From DQ towards DQG, one inequality at a time: LiBH₂ with B–H at 2.5 Å, (4e, 7o)

The model geometry is planar C2v, with these bond lengths in Å: Li–B 2.19; each B–H 1.23. Angle: H1–B–H2 109°. From there B–H1 and B–H2 are set to 2.5 Å, the pieces moving rigidly. H is the Coulomb Hamiltonian of 4 electrons in the 7 natural orbitals of a ¹A₁ CASSCF/STO-3G solution, with 3 inner orbitals (3 a₁) kept full. This finite model is defined by its integrals in double precision, and its lower bounds say nothing about the continuum.

Orbitals (C2v labels; main atomic weights):
1 (a₁): σ(Li–B, B–H); H 1s 44%, B 2p 39%
2 (b₂): σ(B–H); H 1s 58%, B 2p 38%
3 (a₁): σ*(B–H); H 1s 56%, B 2p 25%
4 (b₂): σ*(B–H); B 2p 51%, H 1s 41%
5 (a₁): σ*(Li–B); Li 2s 67%, B 2p 26%
6 (b₂): Li 2p
7 (b₁): B 2pπ

The determinant Φ with occupations |2200000⟩ lies at −32.2270 hartree. E is H's lowest singlet eigenvalue, in millihartree (mEh) from there, and −E will be called the correlation energy. Starting from the DQ lower bound, how much does each short violated inequality of type G buy?

Energy bounds are rounded outwards (lower ones down, upper ones up). The gaps and percentages that follow come from the printed numbers.

⟨H⟩ is linear in the one- and two-electron density matrices (the moments), so its minimum under conditions that every state obeys is a lower bound, here certified in interval arithmetic. The minimizing moments are called the optimum. With annihilators a, occupations n = a†a and their total N, ⟨B†B⟩ ≥ 0 for any linear combination B of monomials aa (D), a†a† (Q) or a†a (G). The moments are spin-invariant, and obey the sum rules ⟨X(N − 4)⟩ = ⟨XS_z⟩ = 0 for X = 1 or a†a.

Full CI (69 ¹A₁ functions) gives a state Ψ with the leading weights |2200000⟩ 0.532, |1111000⟩ 0.183, |0220000⟩ 0.086, |2002000⟩ 0.066, |0022000⟩ 0.055, |2020000⟩ 0.046 and occupations 1.488, 1.448, 0.582, 0.455, 0.016, 0.008, 0.004. With such a weight, Φ may lie well above the Hartree–Fock determinant, which would make relative gaps look smaller. Ψ proves E ≤ −245.30 and is numerically exact, so a lower bound's gap to that is its own slack. DQ gives E ≥ −422.3, a gap of 72% of the correlation energy, and DQG gives E ≥ −250.90 (2.3%, in 0.08 s). Each step below finds a few monomials that expose a violation in the last optimum, imposes the condition on all their combinations (a small block of its matrix), and minimizes again. Progress is given as a share of the way from DQ to DQG. Moments are uncertified, and those of the DQ optimum include the occupations 0.985, 0.964, 0.988, 0.931, 0.027, 0.105, 0.000.

Step 1. The optimum violates G on orbitals 1 [σ(Li–B, B–H)] and 3 [σ*(B–H)]. Take B₁ = a†₁↑a₃↑ and B₂ = a†₃↓a₁↓.
rounded mean of | Ψ | DQ
B₁†B₁ = (1−n₁↑)n₃↑ = n₃↑ − n₁↑n₃↑ | 0.191 | 0.008
B₂†B₂ = n₁↓(1−n₃↓) = n₁↓ − n₁↓n₃↓ | 0.644 | 0.006
B₁†B₂ = a†₃↑a₁↑a†₃↓a₁↓ = a†₃↑a†₃↓a₁↓a₁↑ | −0.275 | −0.727
In the last column the cross term's size exceeds the Cauchy–Schwarz limit √(0.008×0.006) = 0.007. For B = B₁ + B₂, ⟨B†B⟩ = 0.008 + 0.006 − 2×0.727 = −1.440, against 0.285 in Ψ. Then E ≥ −422.2, up by 0.1, and 0.1% of the way.

Step 2. The optimum violates G on orbitals 1 [σ(Li–B, B–H)], 2 [σ(B–H)] and 3, 4 [σ*(B–H)]. Take B₁ = a†₂↓a₄↓ and B₂ = a†₁↑a₃↑.
rounded mean of | Ψ | after step 1
B₁†B₁ = (1−n₂↓)n₄↓ = n₄↓ − n₂↓n₄↓ | 0.169 | 0.018
B₂†B₂ = (1−n₁↑)n₃↑ = n₃↑ − n₁↑n₃↑ | 0.191 | 0.007
B₁†B₂ = a†₄↓a₂↓a†₁↑a₃↑ = −a†₁↑a†₄↓a₃↑a₂↓ | 0.022 | 0.677
In the last column the cross term's size exceeds the Cauchy–Schwarz limit √(0.018×0.007) = 0.011. For B = B₁ − B₂, ⟨B†B⟩ = 0.018 + 0.007 − 2×0.677 = −1.329, against 0.316 in Ψ. Then E ≥ −421.9, up by 0.3, and 0.2% of the way.

Step 3. The optimum violates G on orbitals 1 [σ(Li–B, B–H)], 2 [σ(B–H)] and 3, 4 [σ*(B–H)]. Take B₁ = a†₁↑a₂↑ and B₂ = a†₃↓a₄↓.
rounded mean of | Ψ | after step 2
B₁†B₁ = (1−n₁↑)n₂↑ = n₂↑ − n₁↑n₂↑ | 0.189 | 0.148
B₂†B₂ = (1−n₃↓)n₄↓ = n₄↓ − n₃↓n₄↓ | 0.166 | 0.138
B₁†B₂ = a†₂↑a₁↑a†₃↓a₄↓ = a†₂↑a†₃↓a₄↓a₁↑ | 0.127 | 0.351
In the last column the cross term's size exceeds the Cauchy–Schwarz limit √(0.148×0.138) = 0.143. For B = B₁ − B₂, ⟨B†B⟩ = 0.148 + 0.138 − 2×0.351 = −0.416, against 0.101 in Ψ. Then E ≥ −402.6, up by 19.3, and 11% of the way.

Step 4. The optimum violates G on orbitals 1 [σ(Li–B, B–H)], 2 [σ(B–H)] and 3, 4 [σ*(B–H)]. Take B₁ = a†₃↓a₁↓, B₂ = a†₁↑a₃↑ and B₃ = a†₂↓a₄↓.
rounded mean of | Ψ | after step 3
B₁†B₁ = n₁↓(1−n₃↓) = n₁↓ − n₁↓n₃↓ | 0.644 | 0.382
B₂†B₂ = (1−n₁↑)n₃↑ = n₃↑ − n₁↑n₃↑ | 0.191 | 0.268
B₃†B₃ = (1−n₂↓)n₄↓ = n₄↓ − n₂↓n₄↓ | 0.169 | 0.194
B₁†B₂ = a†₁↓a₃↓a†₁↑a₃↑ = a†₁↑a†₁↓a₃↓a₃↑ | −0.275 | −0.320
B₁†B₃ = a†₁↓a₃↓a†₂↓a₄↓ = a†₁↓a†₂↓a₄↓a₃↓ | −0.036 | 0.245
B₂†B₃ = a†₃↑a₁↑a†₂↓a₄↓ = −a†₂↓a†₃↑a₄↓a₁↑ | 0.022 | 0.193
For B = B₁ + B₂ − B₃, the last column gives ⟨B†B⟩ = 0.382 + 0.268 + 0.194 − 2×0.320 − 2×0.245 − 2×0.193 = −0.672, against 0.482 in Ψ. Then E ≥ −373.6, up by 29.0, and 28% of the way.

Step 5. The optimum violates G on orbitals 1 [σ(Li–B, B–H)], 3 [σ*(B–H)] and 7 [B 2pπ]. Take B₁ = a†₁↑a₇↓ and B₂ = a†₃↑a₇↓.
rounded mean of | Ψ | after step 4
B₁†B₁ = (1−n₁↑)n₇↓ = n₇↓ − n₁↑n₇↓ | 0.001 | 0.004
B₂†B₂ = (1−n₃↑)n₇↓ = n₇↓ − n₃↑n₇↓ | 0.001 | −0.003
B₁†B₂ = −n₇↓a†₃↑a₁↑ | 0.000 | 0.212
The last column's −0.003 for B₂ is already impossible, and the cross term makes it worse. For B = B₁ − B₂, ⟨B†B⟩ = 0.004 − 0.003 − 2×0.212 = −0.423, against 0.002 in Ψ. Then E ≥ −368.3, up by 5.3, and 32% of the way.

Step 6. The optimum violates G on orbitals 1 [σ(Li–B, B–H)] and 2 [σ(B–H)]. Take B₁ = a†₂↓a₁↓ and B₂ = a†₁↑a₂↑.
rounded mean of | Ψ | after step 5
B₁†B₁ = n₁↓(1−n₂↓) = n₁↓ − n₁↓n₂↓ | 0.209 | 0.047
B₂†B₂ = (1−n₁↑)n₂↑ = n₂↑ − n₁↑n₂↑ | 0.189 | 0.017
B₁†B₂ = a†₁↓a₂↓a†₁↑a₂↑ = a†₁↑a†₁↓a₂↓a₂↑ | 0.080 | −0.271
In the last column the cross term's size exceeds the Cauchy–Schwarz limit √(0.047×0.017) = 0.028. For B = B₁ + B₂, ⟨B†B⟩ = 0.047 + 0.017 − 2×0.271 = −0.478, against 0.558 in Ψ. Then E ≥ −366.1, up by 2.2, and 33% of the way.

Step 7. The optimum violates G on orbitals 3, 4 [σ*(B–H)]. For B = a†₄↑a₃↓, B†B = n₃↓(1−n₄↑) = n₃↓ − n₃↓n₄↑ has the mean 0.141 in Ψ, but −0.056 in that optimum. Then E ≥ −365.6, up by 0.5, and 33% of the way.

Step 8. The optimum violates G on orbitals 1 [σ(Li–B, B–H)], 2 [σ(B–H)] and 6 [Li 2p]. Take B₁ = a†₁↑a₆↓ and B₂ = a†₂↑a₁↓.
rounded mean of | Ψ | after step 7
B₁†B₁ = (1−n₁↑)n₆↓ = n₆↓ − n₁↑n₆↓ | 0.002 | 0.015
B₂†B₂ = n₁↓(1−n₂↑) = n₁↓ − n₁↓n₂↑ | 0.121 | 0.004
B₁†B₂ = a†₆↓a₁↑a†₂↑a₁↓ = −a†₂↑a†₆↓a₁↓a₁↑ | 0.000 | 0.065
In the last column the cross term's size exceeds the Cauchy–Schwarz limit √(0.015×0.004) = 0.008. For B = B₁ − B₂, ⟨B†B⟩ = 0.015 + 0.004 − 2×0.065 = −0.111, against 0.123 in Ψ. Then E ≥ −364.6, up by 1.0, and 34% of the way.

Step 9. The optimum violates G on orbitals 1 [σ(Li–B, B–H)], 2 [σ(B–H)] and 3, 4 [σ*(B–H)]. Take B₁ = a†₄↑a₂↑, B₂ = a†₁↑a₃↑ and B₃ = a†₁↓a₃↓.
rounded mean of | Ψ | after step 8
B₁†B₁ = n₂↑(1−n₄↑) = n₂↑ − n₂↑n₄↑ | 0.666 | 0.627
B₂†B₂ = (1−n₁↑)n₃↑ = n₃↑ − n₁↑n₃↑ | 0.191 | 0.274
B₃†B₃ = (1−n₁↓)n₃↓ = n₃↓ − n₁↓n₃↓ | 0.191 | 0.274
B₁†B₂ = a†₂↑a₄↑a†₁↑a₃↑ = a†₁↑a†₂↑a₄↑a₃↑ | −0.036 | 0.322
B₁†B₃ = a†₂↑a₄↑a†₁↓a₃↓ = a†₁↓a†₂↑a₄↑a₃↓ | 0.185 | 0.398
B₂†B₃ = a†₃↑a₁↑a†₁↓a₃↓ = −a†₁↓a†₃↑a₃↓a₁↑ | −0.011 | −0.006
For B = B₁ − B₂ − B₃, the last column gives ⟨B†B⟩ = 0.627 + 0.274 + 0.274 − 2×0.322 − 2×0.398 − 2×0.006 = −0.277, against 0.728 in Ψ. Then E ≥ −363.0, up by 1.6, and 35% of the way.

Step 10. The optimum violates G on orbitals 1 [σ(Li–B, B–H)], 2 [σ(B–H)] and 3, 4 [σ*(B–H)]. Take B₁ = a†₃↓a₁↓, B₂ = a†₄↓a₂↓ and B₃ = a†₂↑a₄↑.
rounded mean of | Ψ | after step 9
B₁†B₁ = n₁↓(1−n₃↓) = n₁↓ − n₁↓n₃↓ | 0.644 | 0.650
B₂†B₂ = n₂↓(1−n₄↓) = n₂↓ − n₂↓n₄↓ | 0.666 | 0.610
B₃†B₃ = (1−n₂↑)n₄↑ = n₄↑ − n₂↑n₄↑ | 0.169 | 0.254
B₁†B₂ = a†₁↓a₃↓a†₄↓a₂↓ = −a†₁↓a†₄↓a₃↓a₂↓ | −0.104 | 0.000
B₁†B₃ = a†₁↓a₃↓a†₂↑a₄↑ = a†₁↓a†₂↑a₄↑a₃↓ | 0.185 | 0.331
B₂†B₃ = a†₂↓a₄↓a†₂↑a₄↑ = a†₂↑a†₂↓a₄↓a₄↑ | −0.256 | −0.284
For B = B₁ − B₂ − 2B₃, the last column gives ⟨B†B⟩ = 0.650 + 0.610 + 4×0.254 − 2×0.000 − 4×0.331 − 4×0.284 = −0.184, against 0.430 in Ψ. Then E ≥ −362.6, up by 0.4, and 35% of the way.

Some later steps, taken in the same way:
step | type | the block's lowest eigenvalue | E ≥ | of the way | gap over −E
15 | G | −0.019 | −359.9 | 36% | 47%
20 | G | −0.0082 | −359.4 | 37% | 47%
29 | G | −0.00012 | −359.3 | 37% | 46%

At step 10, withdrawing the block of step 1, 2, 3, 4, 5, 6, 7, 8, 9 or 10 would cost under 0.1, under 0.1, 2.4, 30.6, 7.1, 3.8, under 0.1, 0.7, 0.4 or 0.4 mEh. After step 29 the search finds nothing more to add. After step 29, the whole matrix still has an eigenvalue of −0.63 in G.